Twelve bosons on Haldane's sphere at 2l = 15 with V₀ and V₂ repulsion

N = 12 bosons share the 16 orbitals of one Landau level on a sphere, a finite shell with l = 15/2. That is the value 2l = (3/2) N − 3 of Jain's ν = 2/3 state. With n_m the number of pairs of angular momentum 2l − m (m even), and Haldane's pseudopotentials V_m as coefficients,
H = n₀ + 0.5 n₂.
Bound the ground-state energy E.

Bounds are rounded outwards (lower ones down, upper ones up), and the certificate's constant down. Gaps come from the printed numbers.

The 8 numbers n_m ≥ 0 sum to 66. Spread evenly over the pair states they give 21.60, the mean energy of all 1.7×10⁷ states. The occupations 3000000070000002 of the L_z orbitals give E ≤ 14.29. An unrestricted condensate (0.1 s) gives E ≤ 16.34. The best vector in 332,578 occupation states (52 s) gives E ≤ 11.19. Gaps to the best upper bound are given as shares of the 10.41 gained below that mean.

Minimizing ⟨H⟩ over mean n_m, under conditions that every state obeys, bounds E from below. The rank-k density multipole has the square G_k = 12 + 2 Σ R_k(m) n_m ≥ 0, where the 6j symbol in R_k(m) = 16(−1)^m{15/2 15/2 15−m; 15/2 15/2 k} makes it a polynomial in x = (15 − m)(16 − m)/127.5 − 1: R₁ = x, R₂ = (255 x² + 2 x − 85)/168.
The G_k with k ≤ 1 leave the bound at the trivial 0.
With G₁ and G₂ alone, the minimum 6.39 has n₀ = 326/51, n₄ ≈ 46.13 and n₁₄ ≈ 13.48, where R₂ ≈ 0.686, −0.504, 0.953 and G₁ = G₂ = 0. Dually, with rounded multipliers, every V_m ≥ 0.1887 + 0.5952 R₁ + 0.4167 R₂, and Σ R_k n_m ≥ −6, so E ≥ 66·0.1887 − 6·1.0119 ≥ 6.38.
With G₁, …, G₃ alone, the minimum 7.32 has n₀ ≈ 7.32, n₄ ≈ 42.80, n₁₀ ≈ 2.91 and n₁₂ ≈ 12.97, where R₃ ≈ 0.470, −0.075, 0.045, −0.490 and G₁ = G₂ = G₃ = 0. Dually, again with rounded multipliers, every V_m ≥ 0.2075 + 0.4869 R₁ + 0.4236 R₂ + 0.1535 R₃, so E ≥ 66·0.2075 − 6·1.0640 ≥ 7.31.
With G₁, …, G₆ alone, the minimum 7.43 has n₀ ≈ 7.43, n₄ ≈ 41.88, n₈ ≈ 3.08, n₁₀ ≈ 4.94 and n₁₄ ≈ 8.67, where R₆ ≈ 0.067, −0.282, 0.314, −0.296, 0.671 and G₁ = G₂ = G₃ = G₆ = 0.
With G₁, …, G₈ alone, the minimum 8.30 has n₀ ≈ 7.07, n₂ ≈ 2.46, n₄ ≈ 35.17, n₆ ≈ 8.55, n₁₂ ≈ 6.72 and n₁₄ ≈ 6.03, where R₇ ≈ 0.026, 0.378, −0.264, 0.322, 0.414, −0.561 and G₁ = G₂ = G₃ = G₆ = G₇ = 0.
Each row gives the bound, and the multipole that its minimum violates most, both from unrounded n_m.
conditions | E ≥ | gap | worst multipole | time
G_k, k ≤ 1 | 0.00 | 107% | G₂ = −48 | <1 ms
G_k, k ≤ 2 | 6.39 | 46% | G₇ = −27 | <1 ms
G_k, k ≤ 3 | 7.32 | 37% | G₆ = −20 | <1 ms
G_k, k ≤ 4 | 7.32 | 37% | G₆ = −20 | <1 ms
G_k, k ≤ 5 | 7.32 | 37% | G₆ = −20 | <1 ms
G_k, k ≤ 6 | 7.43 | 36% | G₇ = −21 | <1 ms
G_k, k ≤ 8 | 8.30 | 28% | all ≥ 0 | 1 ms

A rounded certificate for the full linear program subtracts
0.283 G₁ + 0.176 G₂ + 0.01 G₃ + 0.067 G₆ + 0.078 G₇
from H, leaving the constant −7.3680 and pair energies ≥ 0.2363. So E ≥ 66·0.2363 − 7.3680 ≥ 8.22. The best trial state's excess of 2.97 over that sits, by unrounded values, in G₇ (33%), G₆ (26%), G₂ (15%), n₈ (12%) and n₁₀ (10%), with the other 4% in smaller terms. The unrounded certificate, which isn't printed, proves the stronger 8.30.

In all, 8.30 ≤ E ≤ 11.19, with the lower bound from the unrounded certificate.

The mean n_m at each optimum, and the structure factor from all the unrounded n_m (uncertified):
m | x | spread evenly | linear program | best trial
0 | 0.88 | 15.04 | 7.07 | 6.61
2 | 0.43 | 13.10 | 2.46 | 9.15
4 | 0.04 | 11.16 | 35.17 | 22.32
6 | −0.29 | 9.22 | 8.55 | 11.94
8 | −0.56 | 7.28 | 0 | 3.99
10 | −0.76 | 5.34 | 0 | 2.85
12 | −0.91 | 3.40 | 6.72 | 5.13
14 | −0.98 | 1.46 | 6.03 | 4.01
G_k/12 for k = 1, …, 12, linear program: 0, 0, 0, 4.71, 0.86, 0, 0, 1.49, 2.75, 2.84, 2.43, 1.92.
Best trial: 0.00, 0.20, 0.55, 2.93, 0.95, 0.95, 1.05, 1.58, 2.02, 2.23, 2.18, 1.92.

Adding ⟨H⟩ ≤ 11.19 and extremizing each quantity proves that every ground state has 3.52 ≤ ⟨n₀⟩ ≤ 11.19, ⟨n₂⟩ ≤ 15.33, 10.76 ≤ ⟨G₄⟩ ≤ 59.80 and G₁ ≤ 10.3. As L(L + 1) = 63.75 G₁, its angular momentum is L ≤ 25, out of a possible 90.